Temple's bound for H₈⁷⁺ as a piece of the face-centred cubic lattice

Nuclei 1–8, each of charge 1, are fixed at (0,0,2), (0,1,1), (0,2,2), (1,1,0), (1,1,2), (1,2,1), (2,0,0) and (2,2,2), in units of 1.5/√2. An electron in ℝ³, at distances r₁, …, r₈ from them, has H = −½Δ − 1/r₁ − … − 1/r₈ in atomic units. We enclose its ground energy E from a trial function's mean ⟨H⟩ and variance σ².

Bounds are rounded outwards (lower ones down, upper ones up), and gaps come from the printed numbers. Each basis's ⟨H⟩ and Eckart's numerator are rounded up, and ρ and Eckart's denominator down.

The point group Cs makes the sites within {1,8} and {2,6} equivalent. The distances, which the sums use unrounded, are
site | to 1 | to 2 | to 3 | to 4 | to 5 | to 6 | to 7 | to 8 | others' charge/distance, summed | ⟨H⟩ in its 1s orbital
1 | 0 | 1.5 | 2.12 | 2.60 | 1.5 | 2.60 | 3 | 3 | 3.24 | −3.53
2 | 1.5 | 0 | 1.5 | 1.5 | 1.5 | 1.5 | 2.60 | 2.60 | 4.10 | −4.17
3 | 2.12 | 1.5 | 0 | 2.60 | 1.5 | 1.5 | 3.67 | 2.12 | 3.60 | −3.80
4 | 2.60 | 1.5 | 2.60 | 0 | 2.12 | 1.5 | 1.5 | 2.60 | 3.63 | −3.83
5 | 1.5 | 1.5 | 1.5 | 2.12 | 0 | 1.5 | 2.60 | 1.5 | 4.19 | −4.25
7 | 3 | 2.60 | 3.67 | 1.5 | 2.60 | 2.60 | 0 | 3 | 2.76 | −3.15

The ground state has no node, so the group leaves it unchanged, and all trial functions below are invariant too. If ρ is at most the next level of that symmetry, then ⟨(H−E)(H−ρ)⟩ ≥ 0, so E ≥ ⟨H⟩ − σ²/(ρ − ⟨H⟩) once ⟨H⟩ < ρ. Birman–Schwinger with N Sturmian shells on each of the 8 sites and a bounded tail certifies these floors under the first three such levels:
N | lowest | second | third | time
2 | −6.09 | −5.70 | −5.60 | 80 ms
4 | −5.07 | −4.06 | −3.84 | 0.1 s
6 | −5.01 | −3.95 | −3.72 | 0.3 s
8 | −5.01 | −3.94 | −3.71 | 1.4 s
9 | −4.999 | −3.931 | −3.700 | 3.2 s
So take ρ = −3.94.

As a first trial function u, add up
−e^(−0.25rᵢ²) + 3e^(−2rᵢ²) for i = 1,8;
2e^(−0.25rᵢ²) + 9e^(−2rᵢ²) for i = 2,6;
−e^(−0.25r₃²) + 5e^(−2r₃²);
−e^(−0.25r₄²) + 4e^(−2r₄²);
4e^(−0.25r₅²) + 10e^(−2r₅²).
With T = −½Δ and V = T − H, normalized u has ⟨T⟩ = 0.850, ⟨V⟩ = 5.638, ‖Tu‖² = 2.62, 2⟨Tu,Vu⟩ = 12.50 and ⟨V²⟩ = 34.27. So ⟨H⟩ is in [−4.789, −4.788] and σ² = ‖Hu‖² − ⟨H⟩² ≈ 2.62 − 12.50 + 34.27 − 22.93, from unrounded integrals, is at most 1.47, which gives E ≥ −4.789 − 1.47/0.848 ≥ −6.53.

Now give each site Gaussians with exponents 0.05×2.5ʲ, j = 0–31 for s, 1–10 for p, 1–6 for d and 2–4 for f, and keep their combinations of that symmetry; the interval integrals take 84 s. Temple uses the Ritz vector, and Lehmann's bound is Temple's maximized over the basis, which grows in j or in angular momentum, whichever gives the smaller σ². The split is the percentage of σ² within 0.08 of a site, from 0.08 to 0.8, and beyond 0.8 (uncertified).
basis | size | ⟨H⟩ | σ² ≤ | split | Temple | Lehmann | its gap/(−E)
s, j≤3 | 24 | −4.888 | 1.08 | 31/51/18 | −6.03 | −5.96 | 21%
s, j≤6 | 42 | −4.929 | 0.631 | 53/25/22 | −5.57 | −5.51 | 12%
s, j≤10 | 66 | −4.931 | 0.322 | 23/34/43 | −5.26 | −5.22 | 5.8%
sp, j≤10 | 206 | −4.9938 | 0.0743 | 88/8/4 | −5.065 | −5.062 | 1.4%
sp, j≤15 | 236 | −4.9938 | 0.0155 | 47/33/20 | −5.009 | −5.007 | 0.26%
spd, j≤15 | 368 | −4.99450 | 0.00724 | 96/3/1 | −5.0014 | −5.0012 | 0.13%
spd, j≤20 | 398 | −4.994500 | 0.000988 | 73/19/8 | −4.99544 | −4.99535 | 0.017%
spd, j≤25 | 428 | −4.994500 | 0.000379 | 29/49/22 | −4.99486 | −4.99477 | 0.0054%
spdf, j≤25 | 518 | −4.9945115 | 9.87×10⁻⁵ | 77/16/7 | −4.994606 | −4.994599 | 0.0018%
spdf, j≤31 | 554 | −4.9945115 | 3.21×10⁻⁵ | 29/49/22 | −4.994542 | −4.994537 | 0.00051%
In the last row Temple's bound is 3.21×10⁻⁵/1.05 ≈ 3.1×10⁻⁵ under ⟨H⟩, and beats the Sturmian floor −4.999.

Raising the top exponent from 46566 to 4.5×10⁶ divides σ² by 7.3 and lifts Temple's bound by 0.0060, while the unrounded ⟨H⟩ moves by 6×10⁻⁹. A missing cusp costs variance in proportion to (charge × ψ)² at the site. The best ψ has |ψ| = 0.15 at {1,8}, |ψ| = 0.46 at {2,6}, |ψ| = 0.28 at {3}, |ψ| = 0.22 at {4}, |ψ| = 0.49 at {5} and |ψ| = 0.042 at {7}, which, counting every site, predicts shares of 5%, 51%, 9%, 6%, 29% and <1%; within 0.08 of the sites, the row spd, j≤15 has 6%, 50%, 9%, 6%, 29% and <1%.

Leaving out some of the 554 functions moves the two unrounded bounds as follows:
left out | ⟨H⟩ rises by | Lehmann falls by
j>10 | 5.2×10⁻⁶ | 0.061
exponents up to 0.125 | 1.9×10⁻⁸ | 2.7×10⁻⁷
p | 0.00071 | 0.013
d | 0.00031 | 0.0027
f | 1.1×10⁻⁵ | 0.00016
those on {1,8} | 0.0018 | 0.010
those on {2,6} | 0.014 | 0.090
those on {3} | 0.0023 | 0.010
those on {4} | 0.0018 | 0.0025
those on {5} | 0.0063 | 0.020
those on {7} | 8.6×10⁻⁵ | 0.00045

The second level's floor from N = 2, −5.70, is under E itself and can't serve as ρ. With ρ = −4.06 from N = 4, Temple's last gap would be 3.4×10⁻⁵ in place of 3.1×10⁻⁵. Lehmann's method with two levels under ρ = −3.7 gives E ≥ −4.994532. Its floor for the second level of this symmetry, with the second Ritz value, puts that level in [−3.92458, −3.92439], which is [1.06993, 1.07015] above E. By Eckart's inequality, at most (⟨H⟩ − E)/(ρ − E) ≤ 2.1×10⁻⁵/1.05 ≤ 2.0×10⁻⁵ of the last Ritz vector's squared norm lies outside the true state. Altogether −4.994532 ≤ E ≤ −4.9945115.